The one-dimensional soft-Coulomb model of [H–He–H–H–H]²⁺

Four electrons on a continuous line repel by w(r) = 1/√(r² + 1), in atomic units. Fixed nuclei of charges 1, 2, 1, 1 and 1 at x = −4.5, −3, 1, 3 and 4.5 attract each with v(x) = −1/√((x + 4.5)² + 1) − 2/√((x + 3)² + 1) − 1/√((x − 1)² + 1) − 1/√((x − 3)² + 1) − 1/√((x − 4.5)² + 1). E is the lowest singlet, and E′ the second singlet. Nuclear repulsion is not included.

Bounds, including those on v, orbital energies and Onsager's cost, are rounded outwards (lower ones down, upper ones up). Gaps and the percentage recovered come from the printed numbers.

Cutting the line at ±13 with Neumann conditions can only lower E, and v ≥ −0.507 outside. With one, two, three or four electrons out there, their repulsion dropped and the rest bounded as below, the energy is at least −6.463 − 0.507 = −6.970, −4.719 − 2 × 0.507 = −5.733, −2.640 − 3 × 0.507 = −4.161 or −4 × 0.507 = −2.028. So a lower bound for |x| < 13 holds on the whole line, up to −6.970.

At the nuclei, v(−4.5) = −1 − 2/√3.25 − 1/√31.25 − 1/√57.25 − 1/√82 = −2.531, v(−3) = −1/√3.25 − 2 − 1/√17 − 1/√37 − 1/√57.25 = −3.094, v(1) = −1/√31.25 − 2/√17 − 1 − 1/√5 − 1/√13.25 = −2.386, v(3) = −1/√57.25 − 2/√37 − 1/√5 − 1 − 1/√3.25 = −2.463 and v(4.5) = −1/√82 − 2/√57.25 − 1/√13.25 − 1/√3.25 − 1 = −2.204. Inside the cuts, orbitals 1 to 6 have energies of at least −2.640, −2.263, −2.005, −1.851, −1.536, −1.282. Dropping w gives E ≥ −2 × 2.640 − 2 × 2.263 = −9.806.

Onsager: w is positive definite, so the four electrons with countercharges 0.6, 1.2, 0.7, 0.8 and 0.5 at −4.5, −3, 1, 3 and 4.5 have energy ≥ 0, self-terms included. In place of their repulsion, v becomes −0.4/√((x + 4.5)² + 1) − 0.8/√((x + 3)² + 1) − 0.3/√((x − 1)² + 1) − 0.2/√((x − 3)² + 1) − 0.5/√((x − 4.5)² + 1), at a cost of ½(4 + 0.6² + 1.2² + 0.7² + 0.8² + 0.5²)w(0) + 1.12w(1.5) + 0.56w(2) + 0.35w(3.5) + 0.84w(4) + 0.42w(5.5) + 0.96w(6) + 1.08w(7.5) + 0.3w(9) ≤ 5.171. The new levels inside the cuts give E ≥ −2 × 0.938 − 2 × 0.726 − 5.171 = −8.499, recovering 64% of w's effect (about 2.05).

A preliminary trial state gives E ≤ −7.75. Bazley's inequality w ≥ P[P(w + c)⁻¹P]⁻¹P − c holds for any projection P and shift c > 0. If P keeps the orbital products with energy under the cutoff −7.75 + 6c, all others stay at or above −7.75, and a finite matrix gives the bound. Projected singly, the pairs in the orbitals (1,1,2,2), even or odd under exchange, would trade means for harmonic means:
pair | number | ⟨w⟩ | 1/⟨1/(w + 0.02)⟩ − 0.02
(1,1) even | 1 | 0.749 | 0.681
(1,2) odd | 3 | 0.198 − 0.003 ≈ 0.195 | 0.179
(1,2) even | 1 | 0.198 + 0.003 ≈ 0.201 | 0.180
(2,2) even | 1 | 0.636 | 0.527
First order is about −9.806 + 0.749 + 3 × 0.195 + 0.201 + 0.636 ≈ −7.635. The cutoff −7.63 keeps 90 singlets and gives −7.771. The best trial state's main configurations in the first eight orbitals have these uncertified weights.
orbitals | energy | in that matrix's lowest state | in the best trial state
(1,1,2,2) | −2 × 2.640 − 2 × 2.263 = −9.806 | 0.8392 | 0.8317
(1,1,2,3) | −2 × 2.640 − 2.263 − 2.005 = −9.548 | 0.0392 | 0.0377
(1,1,2,4) | −2 × 2.640 − 2.263 − 1.851 = −9.394 | 0.0264 | 0.0255
(1,1,2,5) | −2 × 2.640 − 2.263 − 1.536 = −9.079 | 0.0205 | 0.0209
(1,1,3,4) | −2 × 2.640 − 2.005 − 1.851 = −9.136 | 0.0126 | 0.0134
(1,1,2,6) | −2 × 2.640 − 2.263 − 1.282 = −8.825 | 0.0114 | 0.0119
(1,2,2,4) | −2.640 − 2 × 2.263 − 1.851 = −9.017 | 0.0083 | 0.0087
all others | – | 0.0424 | 0.0502

Rayleigh–Ritz with walls at ±13 gives upper bounds, and gaps are relative to w's effect, 2.05.
c | cutoff | Neumann states | lower | upper | gap | time
0.02 | −7.63 | 90 | −7.771 | −7.751 | 0.98% | 80 ms
0.15 | −6.85 | 254 | −7.7617 | −7.7545 | 0.35% | 0.12 s
0.3 | −5.95 | 686 | −7.7585 | −7.7554 | 0.15% | 0.34 s
At the fixed cutoff −6.85, c = 0.0075 gives −7.7641, c = 0.075 gives −7.7628, c = 0.15 gives −7.7617 and c = 0.165 gives only the omitted states' −6.85 − 6 × 0.165 = −7.84. Altogether −7.7585 ≤ E ≤ −7.7554.

The same method encloses the other state.
state | bound without w (inside the cuts) | main orbitals and weight | lower | upper | minus E
second singlet | −9.548 | (1,1,2,3), 57% | −7.3952 | −7.3920 | [0.3602, 0.3665]

Moving the five nuclei gives:
spacings | nuclear repulsion | that plus E | E′ − E
0.5, 3, 1, 0.5 | 6.1842 | [−3.2511, −3.2466] | [0.6365, 0.6451]
1, 3.5, 1.5, 1 | 4.8406 | [−3.6919, −3.6881] | [0.4777, 0.4879]
1.5, 4, 2, 1.5 | 3.88571 | [−3.8728, −3.8696] | [0.3602, 0.3665]
2, 4.5, 2.5, 2 | 3.2206 | [−3.9000, −3.8955] | [0.2764, 0.2875]
3, 5.5, 3.5, 3 | 2.3866 | [−3.8024, −3.7946] | [0.1723, 0.1882]
So along this path the total has a local minimum between (1.5, 4, 2, 1.5) and (3, 5.5, 3.5, 3).